Six protons in the 0h11/2 shell with pairing and a quadrupole force: bounds on the lowest I = 9 level

Six protons occupy one j = 11/2 orbit, a finite basis of 12 states, as in the simplest model of ¹⁵²Yb on a ¹⁴⁶Gd core. In MeV,
H = −5 n₀ − 0.76 n₂ − 0.27 n₄ + 0.26 n₆ + 0.51 n₈ + 0.05 n₁₀,
where n_J counts the pairs of angular momentum J = 0, 2, …, 10. The pair energies are those of a quadrupole–quadrupole attraction, rounded, with a further 4 MeV of attraction for J = 0. Bound E, the lowest of the four levels with total spin I = 9.

Bounds are rounded outwards (lower ones down, upper ones up), and the certificate's collected terms down. Gaps and percentages come from the printed numbers.

⟨H⟩ depends only on the mean n_J ≥ 0, so minimizing it under any conditions that every state obeys bounds E from below. There are 6·5/2 = 15 pairs, so E ≥ 15·(−5) = −75. Written as a sum over pairs, I² fixes X = 6 n₂ + 20 n₄ + 42 n₆ + 72 n₈ + 110 n₁₀ at I(I + 1) + 6·4·j(j + 1) = 90 + 858 = 948. These sum rules give −31.48, at n₀ = 351/55 and n₁₀ = 474/55.

The square of the rank-k multipole operator (k = 2, …, 11) can't be negative. Recoupled into pairs, it is G_k = 6 + 2 Σ R_k(J) n_J ≥ 0, with R_k(J) = −12{11/2 11/2 J; 11/2 11/2 k} (a 6j symbol). With v particles unpaired (the seniority), the quasi-spin Casimir gives n₀ = (6 − v)(8 − v)/24. The levels divide into 2 with v = 4 and 2 with v = 6, so n₀ ≤ 1/3.

Of these 11 inequalities the minimum violates six. Each step imposes the violated one that raises the bound most. Only the closest runners-up are named, and bounds come from the unrounded minima.
1. Imposing n₀ ≤ 1/3 gives E ≥ −6.12, at n₀ = 1/3, n₂ = 499/78 and n₁₀ = 215/26. In its place, G₃ (which was −14) would give −12.42, G₁₁ (which was −6.8) would give −12.49 and G₅ (which was −12) would give −12.72.
2. G₃ = 6 − (6006 n₀ + 3198 n₂ − 1058 n₄ − 2730 n₆ + 294 n₈ + 2574 n₁₀)/3003 is −8.57 there. Imposing G₃ ≥ 0 gives E ≥ −3.77, at n₀ = 1/3, n₂ ≈ 1.06, n₄ ≈ 6.17 and n₁₀ ≈ 7.44. In its place, G₁₁ (which was −2.4) would give −4.78, G₅ (which was −0.078) would give −6.09 and G₈ (which was −0.13) would give −6.09.
3. G₄ = 6 + (6006 n₀ + 1614 n₂ − 2593 n₄ − 525 n₆ + 2373 n₈ − 2871 n₁₀)/3003 is −5.20 there. Imposing G₄ ≥ 0 gives E ≥ −2.99, at n₀ = 1/3, n₂ ≈ 2.97, n₄ ≈ 1.25, n₆ ≈ 3.59 and n₁₀ ≈ 6.86.
4. G₅ = 6 − (14586 n₀ − 102 n₂ − 5695 n₄ + 4953 n₆ − 2445 n₈ + 4851 n₁₀)/7293 is −0.65 there. Imposing G₅ ≥ 0 gives E ≥ −2.92, at n₀ = 1/3, n₂ ≈ 2.82, n₄ ≈ 1.58, n₆ ≈ 3.23, n₈ ≈ 0.271 and n₁₀ ≈ 6.77.
Now all 11 hold. For a certificate, subtract the conditions with rounded multipliers, collect terms, and give all 15 pairs the lowest coefficient:
H ≥ H − 3.95 (1/3 − n₀) − 0.44 G₃ − 0.262 G₄ − 0.0987 G₅ − 0.0113 (X − 948)
≥ 4.5915 − 0.4966 n₀ − 0.5015 n₂ − 0.5019 n₄ − 0.5018 n₆ − 0.5007 n₈ − 0.4998 n₁₀
≥ 4.5915 − 15·0.5019 ≥ −2.94. The unrounded certificate, which isn't printed, proves the stronger −2.92.
Leaving out one group at a time, the linear program falls to −8.39 without seniority, to −6.09 without the odd-rank G_k and to −3.77 without the even-rank G_k.

Trial states in this sector bound E from above. The best I = 9 vector in 22 determinants (20 ms), with n_J ≈ 0.33, 1.82, 1.78, 3.00, 2.93, 5.13, gives E ≤ −0.99. (A state of greatest G₂ does as well, to two decimals.) The best vector's excess of 1.95 MeV over −2.94 comes from the certificate's terms (multiplier times value in the unrounded state), led by 0.44·2.07 for G₃ (47%), 0.262·2.99 for G₄ (40%) and 0.0987·2.29 for G₅ (12%).

For O of the form a†a†a† (T1) or a†a†a (T2), the three-body terms of O†O + OO† ≥ 0 cancel, which leaves 28 matrix conditions on the n_J, of size ≤ 6. Step 4 violates 15, above all T2 at rank 5/2. That one implies 2 n₀ + 36 n₂ + 31 n₄ + 15 n₆ + 161 n₈ − 102 n₁₀ ≥ 0, where step 4 has −447, and this cut alone gives −2.37. With all 28, a minimum (uncertified) has n_J ≈ 0.33, 2.04, 2.27, 2.15, 2.71, 5.50.
conditions | E ≥ | gap | time
sum rules | −31.48 | 553% | <1 ms
linear program | −2.92 | 35% | 1 ms
+ T1 | −1.94 | 17% | 20 ms
+ T2 | −1.62 | 11% | 50 ms
Gaps to the upper bound are shares of the 5.51 MeV spread of the pair energies. So −1.62 ≤ E ≤ −0.99 MeV, with the lower bound from the T2 row, whose own certificate isn't printed.

Adding ⟨H⟩ ≤ −0.99 and extremizing each n_J encloses its mean in the true lowest state.
J | linear program | + T1, T2
0 | 0.00 to 0.34 | 0.17 to 0.34
2 | 0.22 to 3.67 | 0.76 to 2.43
4 | 0.00 to 5.19 | 1.32 to 3.78
6 | 0.00 to 4.99 | 1.49 to 3.58
8 | 0.15 to 5.27 | 2.39 to 3.91
10 | 4.52 to 6.80 | 4.83 to 5.52